Handy–Bessis bounds for the asymmetric double well x⁴ − 0.5x³ − 3x² + 0.25x

A particle on the whole line has H = ½p² + V, with V = x⁴ − 0.5x³ − 3x² + 0.25x and ħ = m = 1. V has a local minimum of −3.06 at x ≈ 1.41; a local minimum of −1.78 at x ≈ −1.07; a local maximum of 0.00518 at x ≈ 0.0413. Bound the lowest level, E₀.

Bounds, including derived ones, are rounded outwards (lower ones down, upper ones up). Widths come from the printed numbers.

The lowest state has no node, so μₜ = ∫xᵗψ dx are the moments of a positive measure. For a test function h, (H − E)h = R with
  R = −0.5h″ + (x⁴ − 0.5x³ − 3x² + 0.25x − E)h.
At E = E₀, ∫Rψ dx = 0. Taking h = xᵗ gives
  μₜ₊₄ − 0.5μₜ₊₃ − 3μₜ₊₂ + 0.25μₜ₊₁ − Eμₜ − 0.5t(t − 1)μₜ₋₂ = 0
With μ₀ = 1, in terms of E, μ₁, μ₂ and μ₃,
  μ₄ = E − 0.25μ₁ + 3μ₂ + 0.5μ₃
  μ₅ = 0.5E − 0.125μ₁ + Eμ₁ + 1.25μ₂ + 3.25μ₃
  μ₆ = (16 + 52E − 13μ₁ + 8Eμ₁ + 154μ₂ + 16Eμ₂ + 46μ₃)/16
  μ₇ = (16 + 92E + 73μ₁ + 104Eμ₁ + 250μ₂ + 16Eμ₂ + 354μ₃ + 32Eμ₃)/32

Their Hankel matrix must be positive. For instance,
  μ₂μ₄ − μ₃² = Eμ₂ − 0.25μ₁μ₂ + 3μ₂² + 0.5μ₂μ₃ − μ₃² ≥ 0
Where that fails, some h has R > 0, which the integral above forbids at E₀. At E = −2.1,
  h = x⁸ + 100x⁶ − 1000x⁴ + 3000x² − 1100x + 1600
  h″ = 56x⁶ + 3000x⁴ − 12000x² + 6000
  R = x¹² − 0.5x¹¹ + 97x¹⁰ − 49.75x⁹ − 1297.9x⁸ + 525x⁷ + 6182x⁶ − 2850x⁵ − 10450x⁴ + 3250x³ + 7225x² − 1910x + 360
R is positive, with minimum 26 at x ≈ 1.43. As h > 0 too, the local energy E + R/h exceeds E, and E₀ > −2.1 (Barta).
At E = −0.4,
  h = x⁸ − 2x⁷ − 13x⁶ + 14x⁵ + 64x⁴ − 80x² − 120x − 120
  h″ = 56x⁶ − 84x⁵ − 390x⁴ + 280x³ + 768x² − 160
  R = x¹² − 2.5x¹¹ − 15x¹⁰ + 26.75x⁹ + 95.9x⁸ − 78.05x⁷ − 301.7x⁶ − 16.4x⁵ + 400.6x⁴ + 260x³ − 86x² − 78x + 32
R is positive, with minimum 11 at x ≈ 0.331. Here h changes sign at x ≈ −1.40 and 2.12. Kept only where h < 0, so that hR < 0, the test function is a trial state of energy below E, so E₀ < −0.4.
The table has the best bounds found as more moments are used, each with an exactly checked h. Diagonalization guides the search for E. The interval's width is relative to the first excitation energy, E₁ − E₀ ≈ 1.06.

moments up to | matrix size | E₀ | width | seconds
x⁴ | 3 | ≥ −3.07 | — | 0.02
x⁶ | 4 | ≥ −3.07 | — | 0.02
x⁸ | 5 | ≥ −2.67 | — | 0.02
x¹⁰ | 6 | [−1.94, 0.36] | 2.2 | 0.04
x¹² | 7 | [−1.93, −0.69] | 1.2 | 0.03
x¹⁴ | 8 | [−1.68, −1.00] | 0.64 | 0.04
x¹⁶ | 9 | [−1.52, −1.17] | 0.33 | 0.05
x²⁰ | 11 | [−1.432, −1.360] | 0.068 | 0.06
x²⁴ | 13 | [−1.415, −1.4010] | 0.013 | 0.09
x²⁸ | 15 | [−1.4070, −1.4045] | 0.0024 | 0.1
x³² | 17 | [−1.40563, −1.40519] | 4.2×10⁻⁴ | 0.2
x⁴⁰ | 21 | [−1.405501, −1.4054897] | 1.1×10⁻⁵ | 0.3

Any positive factor may multiply both the measure and the test function, which changes the recursion. With moments up to x²⁰, and factors scaled to the diagonalized state's size:

factor | E₀ | width
exp(−0.06x²) | [−1.432, −1.374] | 0.055
exp(−0.16x²) | [−1.431, −1.389] | 0.040
exp(−0.4x²) | [−1.419, −1.398] | 0.020

With the factor exp(−0.4x²),
  R = −0.5h″ + 0.8xh′ + (x⁴ − 0.5x³ − 3.32x² + 0.25x + 0.4 − E)h
  μₜ₊₄ − 0.5μₜ₊₃ − 3.32μₜ₊₂ + 0.25μₜ₊₁ + [0.4(2t + 1) − E]μₜ − 0.5t(t − 1)μₜ₋₂ = 0
At E = −1.6,
  h = x⁸ − 9x⁶ − 3x⁵ + 17x⁴ + 13x³ + 32x² + 7x + 20
  h′ = 8x⁷ − 54x⁵ − 15x⁴ + 68x³ + 39x² + 64x + 7
  h″ = 56x⁶ − 270x⁴ − 60x³ + 204x² + 78x + 64
  R = x¹² − 0.5x¹¹ − 12.32x¹⁰ + 1.75x⁹ + 56.78x⁸ + 12.21x⁷ − 120.89x⁶ − 65.91x⁵ + 136.91x⁴ + 61.96x³ − 51.45x² − 14.4x + 8
R is positive, with minimum 0.26 at x ≈ 0.436. Also h > 0, so E₀ > −1.6.

moments up to | E₀ with this factor | width | seconds
x⁴ | ≥ −3.34 | — | 0.01
x⁶ | [−2.36, 0.59] | 2.8 | 0.02
x⁸ | [−2.34, −0.20] | 2.0 | 0.02
x¹⁰ | [−1.97, −0.65] | 1.2 | 0.03
x¹² | [−1.56, −0.82] | 0.70 | 0.03
x¹⁴ | [−1.56, −1.28] | 0.26 | 0.04
x¹⁶ | [−1.48, −1.35] | 0.12 | 0.06
x²⁰ | [−1.419, −1.398] | 0.020 | 0.07
x²⁴ | [−1.4063, −1.4033] | 0.0028 | 0.1
x²⁸ | [−1.40570, −1.40529] | 3.9×10⁻⁴ | 0.1
x³² | [−1.405533, −1.405479] | 5.1×10⁻⁵ | 0.2
x⁴⁰ | [−1.40549334, −1.4054924] | 8.9×10⁻⁷ | 0.4

E₀ is concave in the coefficient of x² in V, with slope ⟨x²⟩. The same method gives E₀ ≥ −1.4692672 at −3.04 and E₀ ≥ −1.3429665 at −2.96. The chords to E₀ ≤ −1.4054924 at −3 put ⟨x²⟩ in [1.563, 1.595], and diagonalization gives 1.579.

Perturbation theory about the oscillator 0.32x², whose lowest state is exp(−0.4x²), multiplies that state by 1 + h₁ + h₂ + …, with
  h₁ = (450x + 867x² + 200x³ − 300x⁴)/960
  h₂ = (−2110500x + 3237660x² − 302700x³ + 1149939x⁴ − 283200x⁵ − 180200x⁶ − 120000x⁷ + 90000x⁸)/1843200
Its partial sums, of the terms as rounded, compare with the best bounds on E₀ as follows.

order | energy term | sum | (sum − nearer bound)/(E₁ − E₀)
0 and 1 | −161/320 ≈ −0.503 | −0.503 | 0.85
2 | ≈ −1.757 | −2.260 | −0.81
3 | ≈ 20.933 | 18.673 | 19

Let E* be the lowest level for V = x⁴ − 0.5x³ − 1.5x² + 0.25x. With test functions exp(−0.4x²) h,
  R = −0.5h″ + 0.8xh′ + (x⁴ − 0.5x³ − 1.82x² + 0.25x + 0.4 − E)h
  μₜ₊₄ − 0.5μₜ₊₃ − 1.82μₜ₊₂ + 0.25μₜ₊₁ + [0.4(2t + 1) − E]μₜ − 0.5t(t − 1)μₜ₋₂ = 0
  μ₄ = −0.4 + E − 0.25μ₁ + 1.82μ₂ + 0.5μ₃
  μ₅ = −0.2 + 0.5E − 1.325μ₁ + Eμ₁ + 0.66μ₂ + 2.07μ₃
  μ₆ = (1720 + 20700E − 11175μ₁ + 5000Eμ₁ + 16424μ₂ + 10000Eμ₂ + 16950μ₃)/10000
At E = −0.05,
  h = x⁶ − x⁵ − 7x⁴ + 3x³ + 10x² + 4x + 24
  h′ = 6x⁵ − 5x⁴ − 28x³ + 9x² + 20x + 4
  h″ = 30x⁴ − 20x³ − 84x² + 18x + 20
  R = x¹⁰ − 1.5x⁹ − 8.32x⁸ + 8.57x⁷ + 26.24x⁶ − 12.66x⁵ − 36x⁴ + 1.77x³ + 19.82x² + 2x + 0.8
R is positive, with minimum 0.35 at x ≈ 1.18. Also h > 0, so E* > −0.05.
At E = 0.6,
  h = x⁴ + 4x² − 4x − 25
  h′ = 4x³ + 8x − 4
  h″ = 12x² + 8
  R = x⁸ − 0.5x⁷ + 2.18x⁶ − 5.75x⁵ − 27.28x⁴ + 20.78x³ + 44.1x² − 8.65x + 1
R is positive, with minimum 0.59 at x ≈ 0.0930. Here h changes sign at x ≈ −1.65 and 2.02, so E* < 0.6.
Moments up to x⁴⁰ put E* in [0.08137453, 0.08137458], and E* − E₀ in [1.48686693, 1.48686792].